Sum-rule bounds on the π polarizability of 1,4-dioxin

1,4-Dioxin, C₄H₄O₂, is the planar ring O–CH–CH–O–CH–CH, numbered 1 to 6 in that order. The ring atoms lie on a circle in the yz plane, with z pointing from its centre to O1 and numbers increasing from +z towards +y, and outside bonds are radial. Its bonds, and their symmetric copies, are O1–C2 = 1.37, C2–C3 = 1.34 and C–H = 1.09 Å. Ĥ is the Coulomb Hamiltonian of 8 π electrons (36 more are frozen) in 6 orbitals: π₁² π₂² π₃² π₄² of Hartree–Fock (RHF) in cc-pVDZ, and the 2 virtual π combinations closest to the STO-3G space. Its rounded integrals define a finite-basis problem, not the continuum one. Energies are in Eh, with totals counted from E(RHF) = −303.454 Eh. The Fock levels are π₁ −0.643 (30% each on O1 and O4), π₂ −0.576 (43% each on O1 and O4), π₃ −0.397, π₄ −0.287 (20% each on O1 and O4), π₅ 0.248 and π₆ 0.340. Percentages are uncertified weights of orbitals on atoms and, below, of vectors in excitations i → a of the RHF determinant (only the largest are listed).

ψ is the lowest of 33 ¹Ag states (in D₂h). An excited state n, at ω above it, has strength s = |⟨n|Z|ψ⟩|², where Z sums the electrons' coordinates. Bound α_zz = 2Σs/ω, and likewise α_yy, in atomic units, from the sums m_k = Σsωᵏ, which are expectation values in ψ, and a sharp floor under ω. Bounds are rounded outwards. Widths are taken from the printed bounds; other table entries, intermediate steps and diagnostics use unrounded values.

Z takes ψ into 24 excited ¹B₁u states, as 53% π₄ → π₆ and 41% π₃ → π₅. The lowest (72% π₄ → π₆) has ω ≥ Δ = 0.443. Both ψ and Δ come from an untimed diagonalization, and are then verified. The sums are m₀ = 4.22328, m₁ = 2.06377, m₂ = 1.01107 and m₃ = 0.497306. Putting every ω at Δ gives Unsöld's α_zz ≤ 2m₀/Δ = 8.4466/0.443 ≈ 19.1. The mean is a₁ = m₁/m₀ = 0.48866, so by convexity α_zz ≥ 8.4466/0.48866 > 17.284. With the variance b₁² = m₂/m₀ − a₁² ≈ 0.00061, the worst case is a 2×2 matrix with elements a₁, b₁ and a* that has one level at Δ. That needs a* = 0.443 + 0.00061/(0.48866 − 0.443) ≈ 0.4564, so α_zz ≤ 8.4466/(0.48866 − 0.00061/0.4564) ≈ 17.333. From m₃ the true element is a₂ ≈ 0.7656, and 8.4466/(0.48866 − 0.00061/0.7656) > 17.3132 is a lower bound again. In general the sums through m_2k fix k Lanczos steps, and α_zz = 2m₀/(a₁ − b₁²/(a₂ − b₂²/…)). As the derivatives of 1/ω alternate in sign, this is too low when cut off after a_k (Gauss), and too high when closed by the a* that puts a pole at Δ (Radau):
k | a_k | b_k | a* | α_zz ≥ | ≤ | width/middle
1 | 0.4887 | 0.02471 | 0.4564 | 17.284 | 17.333 | 0.28%
2 | 0.7656 | 0.3296 | 0.7942 | 17.3132 | 17.3195 | 0.036%
3 | 1.103 | 0.5495 | 1.422 | 17.3174 | 17.3187 | 0.0075%

The 3 steps take <0.1 ms. At k = 2, Gauss puts the rounded strengths 4.190 at 0.486 and 0.033 at 0.768, and Radau 0.569 at 0.443, 3.651 at 0.495 and 0.003 at 1.110. The uncertified spectrum's main lines are 0.499 at 0.444 (72% π₄ → π₆) and 3.71 at 0.494 (71% π₃ → π₅). Radau's pole at Δ gives 15% of its bound, and the real level 13% of α_zz. The upper side has 15% of the unrounded slack. The oscillator strengths sum to 2m₁ = 4.13, against 8 active electrons.

Y takes ψ into 24 excited ¹B₂u states, as 92% π₂ → π₅. The lowest (88% π₂ → π₅) has ω ≥ Δ = 0.548. Here m₀ = 1.064, so α_yy ≤ 2.129/0.548 ≈ 3.89, and then:
k | a_k | b_k | a* | α_yy ≥ | ≤ | width/middle
1 | 0.5536 | 0.04758 | 0.9499 | 3.844 | 3.862 | 0.47%
2 | 1.330 | 0.4392 | 1.055 | 3.8565 | 3.8585 | 0.052%
3 | 1.377 | 0.3384 | 0.9039 | 3.85798 | 3.85815 | 0.0044%

By each table's last row, the difference α_zz − α_yy lies in [13.45925, 13.46072], and its sign is settled at k = 1. At a frequency ν < 0.443, 2/ω becomes 1/(ω − ν) + 1/(ω + ν). At k = 3, the ν² coefficient of α_zz lies in [73.101, 73.178], and α_zz(ν) in:
ν | k = 1 | k = 2 | k = 3
0.13 | [18.601, 18.675] | [18.640, 18.653] | [18.6482, 18.6512]
0.27 | [24.88, 25.19] | [24.994, 25.075] | [25.034, 25.064]
0.4 | [52.3, 59.1] | [53.3, 56.4] | [53.9, 56.0]